Closed-form bounds for a C₂₀H₁₄ hydrocarbon with four hexagons in the Hubbard model

The molecule is C₂₀H₁₄, with the SMILES C=CC(=C)c1ccc2ccc3cccc4ccc1c2c34. Its 20 carbons, numbered in that order, have one π orbital each, and the 23 bonds are 1–2–3–4, 5–6–…–20, 3–5, 5–18, 8–19, 11–20 and 15–20. The Hamiltonian is H = −t Σ hᵢⱼ + U Σ nᵢ↑nᵢ↓, where hᵢⱼ = Σσ (c†ᵢσ cⱼσ + h.c.) hops along a bond. Here t = 1 and U = 4, so energies are in units of t.

We bracket E₀, the lowest energy of this finite lattice model with 20 π electrons, from the bond graph and its spectrum. Working figures are rounded, while bounds come from interval arithmetic.

Bounds are rounded outwards (lower ones down, upper ones up), and working figures to the nearest. Gaps and percentages come from the printed bounds, and a percentage after “at least” is rounded down.

The graph is bipartite, with the 10 atoms 1, 3, 6, 8, 10, 12, 14, 16, 18 and 20 on one sublattice and 10 on the other, so by Lieb's theorem the ground state has spin 0. Its adjacency matrix A has no zero eigenvalues, and the eigenvalues are ±x, where y = x² solves y¹⁰ − 23y⁹ + 219y⁸ − … + 36 = 0. So x = 2.55858, 2.14543, 1.85098, 1.69828, 1.31304, 1.20283, 1, 0.88812, 0.66467 and 0.37297. Dropping the repulsion gives E₀ ≥ −2Σx ≥ −27.390.

Langer and Mattis's bound splits H − 20 by spin, into two copies of Tσ + Σsᵢ(nᵢσ − ½), where Tσ is one spin's hopping and sᵢ = 2nᵢ,−σ − 1 = ±1 is conserved. With s the diagonal matrix of those signs, each is at least −½tr√(A² + 1 − (As + sA)). Changing sign on one sublattice reverses only the last term, so by concavity it can be dropped:
E₀ ≥ 20 − tr√(A² + 1) ≈ 20 − 2(2.7471 + 2.3670 + 2.1038 + 1.9708 + 1.6505 + 1.5642 + 1.4142 + 1.3374 + 1.2007 + 1.0673) = −14.8460, and the certified bound is E₀ ≥ −14.847.

Counting closed walks avoids the eigenvalues. From tr A² = 46, Jensen's inequality gives E₀ ≥ 20 − 20√(23/10 + 1) ≥ −16.332. The graph has 23 bonds, 34 two-bond paths, 51 three-bond paths, eight three-armed stars and four 6-cycles, so tr A⁴ = 2×23 + 4×34 = 182 and tr A⁶ = 2×23 + 12×34 + 6×51 + 12×8 + 12×4 = 904. The Gauss rule with these moments of y = x² has nodes at the roots of 127y² − 809y + 705, 1.042 and 5.328, with weights 14.130 and 5.870. It can only overestimate √(y + 1), whose fourth derivative is negative, so E₀ ≥ −14.958, which recovers 93% of the 1.485 that Jensen lost.

For upper bounds, let the two spins fill the negative levels of −A with opposite staggered potentials ±Δ. At Δ = 1.5, with ω = √(x² + Δ²), each eigenvalue ±x contributes −x²/ω to the hopping energy and Δ/ω to the total staggered moment.

x | eigenvalues | ω | x²/ω | Δ/ω
2.55858 | 2 | 2.96586 | 2.20723 | 0.50576
2.14543 | 2 | 2.61780 | 1.75830 | 0.57300
1.85098 | 2 | 2.38246 | 1.43806 | 0.62960
1.69828 | 2 | 2.26587 | 1.27287 | 0.66200
1.31304 | 2 | 1.99351 | 0.86484 | 0.75244
1.20283 | 2 | 1.92271 | 0.75248 | 0.78015
1.00000 | 2 | 1.80278 | 0.55470 | 0.83205
0.88812 | 2 | 1.74320 | 0.45248 | 0.86049
0.66467 | 2 | 1.64067 | 0.26927 | 0.91426
0.37297 | 2 | 1.54567 | 0.09000 | 0.97045

The hopping energy is −19.32046, and the moment per atom is m = 0.748020. Each atom's double occupancy is (1 − mᵢ²)/4, and uneven moments only lower the total, so this spin-density wave's repulsion is at most 20(1 − m²) ≈ 8.80932, and E₀ ≤ −10.511. A self-consistent unrestricted determinant reaches −10.573, with |n↑ − n↓| = 0.88 (4), 0.87 (1), 0.77 (2, 7, 9, 10, 12, 14, 16), 0.76 (6, 13, 17), 0.69 (5), 0.68 (3) and 0.67 (8, 11, 15, 18, 19, 20) on the atoms in brackets.

A product of singlets puts the six-electron ground state on the hexagons {5, 6, 7, 8, 18, 19} and {11, 12, 13, 14, 15, 20} (at most −3.6687 each) and the two-electron one on 1–2, 3–4, 9–10 and 16–17 (2 − √8 = −0.8284 each). The other seven bonds average to zero, so E₀ ≤ −10.651.

With the product of singlets, −14.847 ≤ E₀ ≤ −10.651, a gap of 39% of that state's binding energy from separate atoms. A matrix-product state of bond dimension 200 reaches −12.872, so at least 52% of that gap is on the upper side. Redoing the closed-form constructions at other U, with Δ retuned (to 0, the free determinant, for U ≤ 2), gives:

U | E₀ ≥ | ≤ spin-density wave | ≤ product of singlets | gap to the best of these
0.5 | −25.043 | −24.889 | −21.612 | 0.62%
1 | −22.986 | −22.389 | −19.448 | 2.7%
2 | −19.596 | −17.389 | −15.763 | 13%
8 | −9.645 | −5.608 | −5.984 | 61%
16 | −5.441 | −2.856 | −3.105 | 75%